Six particles with a nuclear force without exchange: the lowest level of each permutation symmetry

Six particles of equal mass move in the three-dimensional continuum at zero total momentum, with H = Σpᵢ²/2m + Σv(rᵢⱼ) over 15 pairs and v(r) = −57 exp(−0.7r)/r. Units are MeV and fm, with ħ²/m = 41.47. Functions of their positions are sorted by Young diagrams, from the symmetric [6] to the antisymmetric [1,1,1,1,1,1]. Bound the bottom E of the spectrum for each diagram with at most four columns (as spin and isospin require of nucleons). Which orderings follow?

Bounds are rounded outwards (lower ones down, upper ones up). Gaps come from the printed numbers.

Pairs. At zero total momentum H is the sum over pairs of ap² + v with a = 82.94/6 (Hall–Post), so an even pair is above that operator's lowest even level, and an odd pair above its lowest odd one (0 if there is none). These are at least −27.40 and 0. On average, even pairs outnumber odd ones by the diagram's content, Σ(column − row).
Stars. H is also half the sum, over each choice of a central particle, of the others moving independently around it in ap² + v with a = 41.47/5 (Lévy-Leblond). They must fill its levels as if each column of the diagram were one kind of fermion. Let Fₙ be the sum of the lowest n states; labels such as 1p count the levels within a partial wave. A column of length n then contributes [(6 − n)Fₙ + nFₙ₋₁]/2. The lowest states are at or above −63.48 (1s), −2.21 (2s) and −0.63 (1p ×3).
diagram | content | even, odd pairs | pairs: E ≥
[4,2] | 5 | 10, 5 | −274.0
[4,1,1] | 3 | 9, 6 | −246.6
[3,3] | 3 | 9, 6 | −246.6
[3,2,1] | 0 | 7.5, 7.5 | −205.5
[3,1,1,1] | −3 | 6, 9 | −164.4
[2,2,2] | −3 | 6, 9 | −164.4
[2,2,1,1] | −5 | 5, 10 | −137.0
[2,1,1,1,1] | −9 | 3, 12 | −82.2
[1,1,1,1,1,1] | −15 | 0, 15 | 0
Stars beat pairs for none of these; for [1,1,1,1,1,1] they give 3 F₅ ≥ −202.8.

Upper bounds come from one determinant for each column, a product that has exactly that symmetry because the columns fill nested sets of oscillator orbitals, the lowest being exp(−r²/2s), filled in the order x, y, z, xx, xy, xz, yy, …. With Q quanta, their internal kinetic energy is 41.47(Q + 7.5)/2s, and their potential energy is a sum of Talmi integrals Iₖ, the means of v in the densities r²ᵏ exp(−r²/2s). The gap to the best lower bound is relative to the size of the lower bound. Where no s binds, separated particles give 0.
diagram | Q | ⟨V⟩ | s | E ≤ | gap
[4,2] | 2 | (39/4)I₀ + (9/2)I₁ + (3/4)I₂ | 0.695 | −55.2 | 80%
[4,1,1] | 2 | 9I₀ + 6I₁ | 0.73 | −47.9 | 81%
[3,3] | 3 | (33/4)I₀ + (9/2)I₁ + (9/4)I₂ | 1.35 | −8.4 | 97%
[3,2,1] | 3 | 7I₀ + 7I₁ + I₂ | 1.6 | −0.6 | 100%
[3,1,1,1] | 3 | 6I₀ + 9I₁ | – | 0 | –
[2,2,2] | 4 | 5I₀ + 8I₁ + 2I₂ | – | 0 | –
[2,2,1,1] | 4 | (17/4)I₀ + (19/2)I₁ + (5/4)I₂ | – | 0 | –
[2,1,1,1,1] | 5 | (23/8)I₀ + (95/8)I₁ − (19/8)I₂ + (21/8)I₃ | – | 0 | –
[1,1,1,1,1,1] | 7 | (29/2)I₁ − 5I₂ + (11/2)I₃ | – | 0 | –

What follows. The bounds order 4 of the 36 pairs of diagrams: [4,2], [4,1,1], [3,3] and [3,2,1] are below [1,1,1,1,1,1].